Bounds on the magnetization curve of the spin-1/2 Heisenberg antiferromagnet on the bilayer triakis triangular lattice, J = (1/2, 1, 1/2, 1/3)

Spins 1/2 sit on the infinite bilayer triakis triangular lattice. Its 2D cell has six sites (A1, A2, B1 to B4), and A1(1,0) is A1 shifted by (1,0) cells. Each cell's 21 bonds form four symmetry classes:
class 1, J₁ = 1/2: A1–A1(1,0), A1–A1(0,1), A1–A1(1,−1), A2–A2(1,0), A2–A2(0,1), A2–A2(1,−1) (in a layer, making separate nets)
class 2, J₂ = 1: A1–B1, A1–B1(0,−1), A1–B1(1,−1), A1–B3, A1–B3(−1,0), A1–B3(0,−1), A2–B2, A2–B2(0,−1), A2–B2(1,−1), A2–B4, A2–B4(−1,0), A2–B4(0,−1) (in a layer, making separate nets)
class 3, J₃ = 1/2: A1–A2 (rungs, making dimers)
class 4, J₄ = 1/3: B1–B2, B3–B4 (rungs, making dimers)
H = Σ J Sᵢ·Sⱼ − h Σ Sᶻᵢ counts each bond once, with ħ = 1. Bound the ground-state energy per site e at every h ≥ 0, and the field h* at which all spins become polarized.

Decimal bounds and ranges are rounded outwards (lower ends down, upper ends up). Gaps and the trial energy's size come from the rounded bounds.

Let c₁, c₂, c₃, c₄ be the mean of ⟨S·S⟩ over each class, and m that of ⟨Sᶻ⟩, which by site letter is m = (1/3)m(A) + (2/3)m(B). Then e = (1/2)c₁ + 2c₂ + (1/12)c₃ + (1/9)c₄ − hm. A piece with total spin T has Tᶻ ≤ T, so any rising line under its levels, plotted against T, is an operator inequality in Tᶻ. Averaged over the piece's symmetry copies, it holds for these means in any state. S₁, S₂, … are a piece's spins as listed, and a sum of spins shares its letter with its quantum number.

The bond A1–A1(1,0) has levels −3/4, 1/4 at T = 0, 1, so c₁ ≥ max[−3/4, 2m(A) − 3/4].
The bond A1–B1 likewise gives c₂ ≥ max[−3/4, m(A) + m(B) − 3/4].
The bond A1–A2 likewise gives c₃ ≥ max[−3/4, 2m(A) − 3/4].
The bond B1–B2 likewise gives c₄ ≥ max[−3/4, 2m(B) − 3/4].
(a) On the 5-site piece {A1, A1(1,0), B1(1,−1), B3, A1(0,1)}, K = S₄+S₅, L = S₃+K and T = S₁+S₂+L give 2(S₁·S₂ + S₁·L + S₂·L) + 3S₄·S₅ = T(T+1) − L(L+1) + (3/2)K(K+1) − 15/4. Its lowest level for each T is −15/4, −3/4, 17/4 at T = 1/2, 3/2, 5/2, and Tᶻ averages to 3m(A) + 2m(B). So
  6c₁ + 11c₂ ≥ max[−15/4, 9m(A) + 6m(B) − 21/4, 15m(A) + 10m(B) − 33/4].
(b) On the six-arm star {A1, B1, B3, B1(0,−1), B3(−1,0), B3(0,−1), B1(1,−1)}, K = S₂+…+S₇ and T = S₁+K give S₁·K = (1/2)T(T+1) − (1/2)K(K+1) − 3/8. Its lowest level for each T is −1, −3/2, −2, 3/2 at T = 1/2, 3/2, 5/2, 7/2, and Tᶻ averages to m(A) + 6m(B). So
  6c₂ ≥ max[−2, (7/2)m(A) + 21m(B) − 43/4].

Minimizing e under these, with c₁ ≤ 1/4, c₂ ≤ 1/4, c₃ ≤ 1/4, c₄ ≤ 1/4, |m(A)| ≤ 1/2 and |m(B)| ≤ 1/2, gives a broken line:
h | optimal c₁, c₂, c₃, c₄ | optimal m(A), m(B) | e ≥
0 to 1/3 | −1/72, −1/3, −3/4, −3/4 | 0, 0 | −59/72
1/3 to 1/2 | −1/72, −1/3, −3/4, −1/4 | 0, 1/4 | −55/72 − (1/6)h
1/2 to 17/6 | −1/72, −1/3, −3/4, 1/8 | −1/8, 7/16 | −13/18 − (1/4)h
17/6 to 497/96 | 11/72, −1/3, −3/4, 1/12 | 0, 5/12 | −139/216 − (5/18)h
497/96 to 617/96 | 7/120, −1/10, −7/20, 3/20 | 1/5, 9/20 | −11/60 − (11/30)h
above 617/96 | 1/4, 1/4, 1/4, 1/4 | 1/2, 1/2 | 97/144 − (1/2)h
As e is concave in h, and its slope is at least −1/2, only the corners need proof, each by a positive combination of the inequalities. For example:
  h = 0: e = (1/12)c₃ + (1/9)c₄ + (1/12)(6c₁ + 11c₂) + (13/12)c₂ ≥ −1/16 − 1/12 − 5/16 − 13/36 = −59/72
  h = 17/6: e = (1/12)c₃ + (1/9)(c₄ − 2m(B)) + (1/12)(6c₁ + 11c₂ − 9m(A) − 6m(B)) + (3/4)c₂ + (1/36)(12c₂ − 7m(A) − 42m(B)) ≥ −1/16 − 1/12 − 7/16 − 1/4 − 43/72 = −103/72
  h = 617/96: e = (9/40)(c₂ − m(A) − m(B)) + (1/12)(c₃ − 2m(A)) + (1/9)(c₄ − 2m(B)) + (1/12)(6c₁ + 11c₂ − 15m(A) − 10m(B)) + (103/1440)(12c₂ − 7m(A) − 42m(B)) ≥ −27/160 − 1/16 − 1/12 − 11/16 − 4429/2880 = −1463/576

Trial states give upper bounds. In the cone state the spins have azimuth 0° at A1, 180° at A2, 180° at B1, 0° at B2, 180° at B3, 0° at B4 in every cell, and one polar angle θ. So e ≤ −(61/144) sin²θ + (97/144) cos²θ − (1/2)h cos θ, which is least at cos θ = (18/79)h, up to 1.
State 1 has A1, B2 and B4 down and the rest up: c₁ = 1/4, c₂ = −1/4, c₃ = −1/4, c₄ = −1/4 and m = 0, so e ≤ −61/144.
State 2 has A1 and A2 down and the rest up: c₁ = 1/4, c₂ = −1/4, c₃ = 1/4, c₄ = 1/4 and m = 1/6, so e ≤ −47/144 − (1/6)h.
State 3 has each class-3 bond at its lowest level with T = Tᶻ = 0, and the other spins up: c₁ = 0, c₂ = 0, c₃ = −3/4, c₄ = 1/4 and m = 1/3, so e ≤ −5/144 − (1/3)h.
State 4 has all spins up: c₁ = 1/4, c₂ = 1/4, c₃ = 1/4, c₄ = 1/4 and m = 1/2, so e ≤ 97/144 − (1/2)h.

The pieces are added one at a time below. Gaps are relative to 0.423, the size of the trial energy at h = 0. The last column is what the inequalities allow once e is at most the trial energy, before that is rounded.
h | e ≥ from bonds | with (a) | with (b) | e ≤ | gap | m over its saturated value
0 | −2.021 | −0.976 | −0.820 | −0.423 (state 1) | 94% | ≤ 0.65
1 | −2.077 | −1.122 | −0.973 | −0.493 (state 2) | 113% | ≤ 0.76
2 | −2.244 | −1.380 | −1.223 | −0.701 (state 3) | 123% | ≤ 0.84
3 | −2.410 | −1.637 | −1.477 | −1.034 (state 3) | 105% | 0.16 to 0.88
4 | −2.577 | −1.910 | −1.755 | −1.368 (state 3) | 91% | 0.29 to 0.97
5 | −2.744 | −2.188 | −2.033 | −1.826 (state 4) | 49% | 0.43 to 1.00
6 | −2.910 | −2.494 | −2.384 | −2.326 (state 4) | 14% | 0.59 to 1.00

Above h = 617/96 the lower bound equals the polarized state's energy, so h* ≤ 617/96. The cone is lower than that state up to h = 79/18. Small tilts εu, with u = −7, 7, 1, −1, 1, −1 on A1, A2, B1, B2, B3, B4 and reversed with each step along the first axis, do better. As Σ(uᵢ − uⱼ)² is 784, 656, 196 and 8 by class, they change a cell's energy by ε²/2 times hΣSᵢuᵢ² − ΣJSᵢSⱼ(uᵢ − uⱼ)² = 51h − 1723/6, which is negative for h < 1723/306. So 5.630 ≤ h* ≤ 6.428.